26 free fermions in a polyomino of 14 squares

· A · · ·
B C D · ·
E F G H I
J K L M N

A to N are unit squares. Spinless fermions fill the lowest 26 levels λₙ of the continuum −∇² in their union, which has hard walls. Bound each level and the total energy. Do these levels obey Pólya's conjecture?

Bounds are rounded outwards (lower ones down, upper ones up), and the levels' ratios to Pólya's bound are rounded down. Gaps and percentages come from the printed bounds.

With area 14, the Li–Yau bound on the sum is 2π×26²/14 ≥ 303.3. Cutting the region into rectangles, and freeing each side that isn't entirely wall, lowers every level. A rectangle's levels are π² times the sum of (half-waves/length)² along x and y:

piece | size | hard on | levels/π²
A | 1×1 | left, right, top | 1 + (1/2)² = 5/4; too high: 1 + (3/2)² = 13/4
BCDEFGJKL | 3×3 | left, bottom | (1/6)² + (1/6)² = 1/18; (1/6)² + (1/2)² = 5/18; (1/2)² + (1/6)² = 5/18; (1/2)² + (1/2)² = 1/2; (1/6)² + (5/6)² = 13/18; (5/6)² + (1/6)² = 13/18; (1/2)² + (5/6)² = 17/18; (5/6)² + (1/2)² = 17/18; (1/6)² + (7/6)² = 25/18; (5/6)² + (5/6)² = 25/18; (7/6)² + (1/6)² = 25/18; (1/2)² + (7/6)² = 29/18; (7/6)² + (1/2)² = 29/18; (5/6)² + (7/6)² = 37/18; (7/6)² + (5/6)² = 37/18; (1/6)² + (3/2)² = 41/18; (3/2)² + (1/6)² = 41/18; (1/2)² + (3/2)² = 5/2; (3/2)² + (1/2)² = 5/2; too high: (7/6)² + (7/6)² = 49/18
HIMN | 2×2 | right, bottom, top | (1/4)² + (1/2)² = 5/16; (3/4)² + (1/2)² = 13/16; (1/4)² + 1 = 17/16; (3/4)² + 1 = 25/16; (5/4)² + (1/2)² = 29/16; (1/4)² + (3/2)² = 37/16; too high: (5/4)² + 1 = 41/16

Hard partitions raise every level:

piece | size | levels/π²
A | 1×1 | 1 + 1 = 2; too high: 1 + 2² = 5
BCDEFGJKL | 3×3 | (1/3)² + (1/3)² = 2/9; (1/3)² + (2/3)² = 5/9; (2/3)² + (1/3)² = 5/9; (2/3)² + (2/3)² = 8/9; (1/3)² + 1 = 10/9; 1 + (1/3)² = 10/9; (2/3)² + 1 = 13/9; 1 + (2/3)² = 13/9; (1/3)² + (4/3)² = 17/9; (4/3)² + (1/3)² = 17/9; 1 + 1 = 2; (2/3)² + (4/3)² = 20/9; (4/3)² + (2/3)² = 20/9; 1 + (4/3)² = 25/9; (4/3)² + 1 = 25/9; (1/3)² + (5/3)² = 26/9; (5/3)² + (1/3)² = 26/9; (2/3)² + (5/3)² = 29/9; (5/3)² + (2/3)² = 29/9; too high: (4/3)² + (4/3)² = 32/9
HIMN | 2×2 | (1/2)² + (1/2)² = 1/2; (1/2)² + 1 = 5/4; 1 + (1/2)² = 5/4; 1 + 1 = 2; (1/2)² + (3/2)² = 5/2; (3/2)² + (1/2)² = 5/2; too high: 1 + (3/2)² = 13/4

Crouzeix–Raviart levels μₙ on triangles of diameter at most h give 1/λₙ ≤ 1/μₙ + (0.1893h)² (Liu). This proves λ₂₉ ≥ 32.4, which lets the Lehmann–Goerisch method turn 28 piecewise polynomial Ritz functions into lower bounds. Level by level, there are four lower bounds and two upper ones:

n | ≥ cut | ≥ enclosing 5×4 box | ≥ Liu | ≥ Lehmann | ≤ Ritz | ≤ partitioned
1 | 0.54 | 1.01 | 1.84 | 1.84998 | 1.84999 | 2.20
2 | 2.74 | 2.19 | 3.41 | 3.42363 | 3.42364 | 4.94
3 | 2.74 | 2.86 | 5.03 | 5.06070 | 5.06072 | 5.49
4 | 3.08 | 4.04 | 5.20 | 5.22139 | 5.22140 | 5.49
5 | 4.93 | 4.16 | 7.60 | 7.63201 | 7.63202 | 8.78
6 | 7.12 | 5.94 | 8.74 | 8.79331 | 8.79333 | 10.97
7 | 7.12 | 6.02 | 9.42 | 9.48921 | 9.48924 | 10.97
8 | 8.01 | 6.93 | 10.93 | 10.99726 | 10.99728 | 12.34
9 | 9.32 | 7.13 | 11.42 | 11.48625 | 11.48626 | 12.34
10 | 9.32 | 8.78 | 13.16 | 13.24174 | 13.24176 | 14.26
11 | 10.48 | 9.10 | 13.35 | 13.43611 | 13.43613 | 14.26
12 | 12.33 | 10.26 | 14.43 | 14.53385 | 14.53388 | 18.65
13 | 13.70 | 10.48 | 15.88 | 15.99595 | 15.99597 | 18.65
14 | 13.70 | 11.44 | 16.69 | 16.80611 | 16.80613 | 19.74
15 | 13.70 | 11.86 | 18.57 | 18.74087 | 18.74090 | 19.74
16 | 15.42 | 12.33 | 19.60 | 19.73920 | 19.73921 | 19.74
17 | 15.90 | 13.42 | 19.66 | 19.86271 | 19.86277 | 21.94
18 | 15.90 | 14.82 | 20.97 | 21.18230 | 21.18237 | 21.94
19 | 17.88 | 15.42 | 21.94 | 22.14602 | 22.14610 | 24.68
20 | 20.28 | 15.81 | 23.29 | 23.54861 | 23.54874 | 24.68
21 | 20.28 | 16.18 | 24.08 | 24.30434 | 24.30458 | 27.42
22 | 22.48 | 16.67 | 25.02 | 25.30494 | 25.30520 | 27.42
23 | 22.48 | 17.00 | 26.69 | 27.04657 | 27.04694 | 28.52
24 | 22.82 | 18.97 | 26.89 | 27.22803 | 27.22841 | 28.52
25 | 24.67 | 19.73 | 28.26 | 28.57015 | 28.57137 | 31.81
26 | 24.67 | 19.76 | 28.46 | 28.79526 | 28.79642 | 31.81

Below, bracketing sums the cut and partitioned columns, and the finer Liu row and the last row sum theirs. The other rows are separate runs. Rows with a polynomial degree use Lehmann–Goerisch and Ritz, on meshes that are plain or graded towards the re-entrant corners. Liu's totals are compared with the last upper bound.

method | size | total ≥ | total ≤ | gap/upper | time
bracketing | 3 and 3 pieces | 341 | 468 | 27% | –
Liu, h = 0.35 | 636 edges | 373.4 | – | 12% | 0.1 s
Liu, h = 0.088 | 10608 edges | 420.5 | – | 0.93% | 2.7 s
degree 2 | 189 functions | no bound, as Ritz value 28 is 33.84 | 442.1 | – | 10 ms
degree 3 | 451 functions | 418.0 | 425.5 | 1.8% | 40 ms
degree 3, graded | 757 functions | 420.8 | 425.2 | 1.0% | 80 ms
degree 5, graded | 3051 functions | 424.4365 | 424.4408 | 0.0010% | 0.3 s

Pólya's λₙ ≥ 4πn/14 holds for all 26: in order, the levels are at least 2.06, 1.90, 1.87, 1.45, 1.70, 1.63, 1.51, 1.53, 1.42, 1.47, 1.36, 1.34, 1.37, 1.33, 1.39, 1.37, 1.30, 1.31, 1.29, 1.31, 1.28, 1.28, 1.31, 1.26, 1.27, 1.23 times as high. Summed, it would give 315.0, or 74% of the last upper bound.